Charge transfer with three strictly correlated electrons on 8 sites of a triangular lattice

A finite lattice model has three electrons, at most one per site. Along two unit vectors at 60°, the sites are A (0,0), B (1,0), C (2,0), D (0,1), E (1,1), F (2,1), G (3,1), H (3,2):

  A B C
   D E F G
          H

The screened pair energy 100 exp(−r/3)/r is rounded to w = 72, 32, 26, 16, 12, 9, 8, 5 at squared distances r² = 1, 3, 4, 7, 9, 12, 13, 19. For 0 ≤ x ≤ 0.7 the mean occupations are ρ = A 0.4, B 0.8 − x, C 0.5, D 0.7 − x, E 0.3, F x, G 0.1 + x, H 0.2. A plan is a mixture of configurations (lists of occupied sites) with these means, and V(x) is the least mean repulsion of any plan.

The pair energies are
   B  C  D  E  F  G  H
A 72 26 72 32 16  8  5
B    72 72 72 32 16  9
C       32 72 72 32 16
D          72 26 12  8
E             72 26 16
F                72 32
G                   72

Lower bounds. For a potential u on the sites, let c be the least of repulsion minus summed u over the 56 configurations. Averaging over a plan gives V(x) ≥ c + Σ u_i ρ_i(x), a line of slope u_F + u_G − u_B − u_D. Each u below is optimal at the stated x, and a configuration that attains c is in brackets.
1. At x = 0, u = (87, 133, 87, 93, 93, 37, 11, 0) has c = 170 − 307 = −137 (ABC) and Σuρ = 278.8 − 178x, so V ≥ 141.8 − 178x.
2. At x = 0.7, u = (0, 24, 71, 10, 64, 101, 53, 6) has c = 114 − 172 = −58 (ACF) and Σuρ = 87.4 + 120x, so V ≥ 29.4 + 120x.
3. Lines 1 and 2 cross at x ≈ 0.38, where u = (47, 95, 89, 57, 89, 73, 25, 0) has c = 120 − 215 = −95 (ABF) and Σuρ = 208.4 − 54x, so V ≥ 113.4 − 54x.
4. Lines 1 and 3 cross at x ≈ 0.23, where u = (60, 111, 87, 70, 84, 50, 20, 0) has c = 120 − 221 = −101 (ABF) and Σuρ = 232.5 − 111x, so V ≥ 131.5 − 111x.
5. Lines 2 and 3 cross at x ≈ 0.48, where u = (25, 73, 89, 35, 89, 95, 47, 0) has c = 114 − 209 = −95 (ACF) and Σuρ = 168.8 + 34x, so V ≥ 73.8 + 34x.
6. Lines 1 and 4 cross at x ≈ 0.15, where u = (69, 120, 87, 79, 84, 41, 11, 0) has c = 120 − 230 = −110 (ABF) and Σuρ = 248.7 − 147x, so V ≥ 138.7 − 147x.
7. Lines 3 and 4 cross at x ≈ 0.32, where u = (47, 95, 84, 57, 84, 63, 20, 0) has c = 120 − 205 = −85 (ABF) and Σuρ = 203.9 − 69x, so V ≥ 118.9 − 69x.
8. Lines 2 and 5 cross at x ≈ 0.52, where u = (1, 25, 65, 11, 65, 95, 47, 0) has c = 114 − 161 = −47 (ACF) and Σuρ = 84.8 + 106x, so V ≥ 37.8 + 106x.

Upper bounds. At both ends, and wherever the highest line changes, a plan attains it:
x = 0: 0.3 BCD + 0.2 ABE + 0.2 BDH + 0.1 ACD + 0.1 ACE + 0.1 BDG costs 0.3·176 + 0.2·176 + 0.2·89 + 0.1·130 + 0.1·130 + 0.1·100 = 141.8.
Lines 1 and 6, x = 3.1/31 = 0.1: 0.3 ACE + 0.2 BCD + 0.2 BDG + 0.2 BDH + 0.1 ABF costs 0.3·130 + 0.2·176 + 0.2·100 + 0.2·89 + 0.1·120 = 124.
Lines 6 and 4, x = 7.2/36 = 0.2: 0.3 ACE + 0.3 BDG + 0.1 ABF + 0.1 BCH + 0.1 BDF + 0.1 CDH costs 0.3·130 + 0.3·100 + 0.1·120 + 0.1·97 + 0.1·130 + 0.1·56 = 109.3.
Lines 4 and 7, x = 12.6/42 = 0.3: 0.2 ACG + 0.2 BDF + 0.2 BEG + 0.2 CDH + 0.1 ABF + 0.1 ACE costs 0.2·66 + 0.2·130 + 0.2·114 + 0.2·56 + 0.1·120 + 0.1·130 = 98.2.
Lines 7 and 3, x = 5.5/15 = 11/30: 0.2 BFH + 1/6 ACE + 1/6 ACG + 1/6 BDF + 1/6 CDG + 1/15 AEG + 1/15 BEG costs 0.2·73 + (1/6)·130 + (1/6)·66 + (1/6)·130 + (1/6)·76 + (1/15)·66 + (1/15)·114 = 93.6.
Lines 3 and 5, x = 39.6/88 = 0.45: 0.25 ACF + 0.25 CDG + 0.2 BFH + 0.15 AEG + 0.15 BEG costs 0.25·114 + 0.25·76 + 0.2·73 + 0.15·66 + 0.15·114 = 89.1.
Lines 5 and 8, x = 36/72 = 0.5: 0.2 ACF + 0.2 AEG + 0.2 BFH + 0.2 CDG + 0.1 BFG + 0.1 CEG costs 0.2·114 + 0.2·66 + 0.2·73 + 0.2·76 + 0.1·120 + 0.1·130 = 90.8.
Lines 8 and 2, x = 8.4/14 = 0.6: 0.3 AFG + 0.3 CEG + 0.2 BFH + 0.1 ACF + 0.1 CDG costs 0.3·96 + 0.3·130 + 0.2·73 + 0.1·114 + 0.1·76 = 101.4.
x = 0.7: 0.4 AFG + 0.3 CEG + 0.2 CFH + 0.1 BFG costs 0.4·96 + 0.3·130 + 0.2·120 + 0.1·120 = 113.4.
Mixing neighbouring plans attains it in between, so V is exact throughout. Its greatest sag below its end-to-end chord is 34.44, and relative to that the largest gap was 53% with 2 lines, 15% with 3, 8.4% with 4, 4.8% with 5 and 3.4% with 6 or 7.

At a kink two potentials are optimal, so their difference stops a combination of counts n from fluctuating:
x | slope | in every optimal plan
0.1 | −178 → −147 | 4n(F) − 9n(E) − 13n(B) − 14n(D) − 18n(A) = −27, and also n(AD) = 1
0.2 | −147 → −111 | 2n(FG) + n(CEH) = 2
0.3 | −111 → −69 | 13n(F) − 3n(C) − 13n(AD) − 16n(B) = −16, and also n(BC) = 1
11/30 | −69 → −54 | 2n(F) + n(CEG) = 2
0.45 | −54 → 34 | 2n(FG) + n(CEH) = 3
0.5 | 34 → 106 | n(FGH) − n(B) = 1
0.6 | 106 → 120 | n(CFGH) = 2
For any bias b between −54 and 34, V(x) − bx is least at x = 0.45.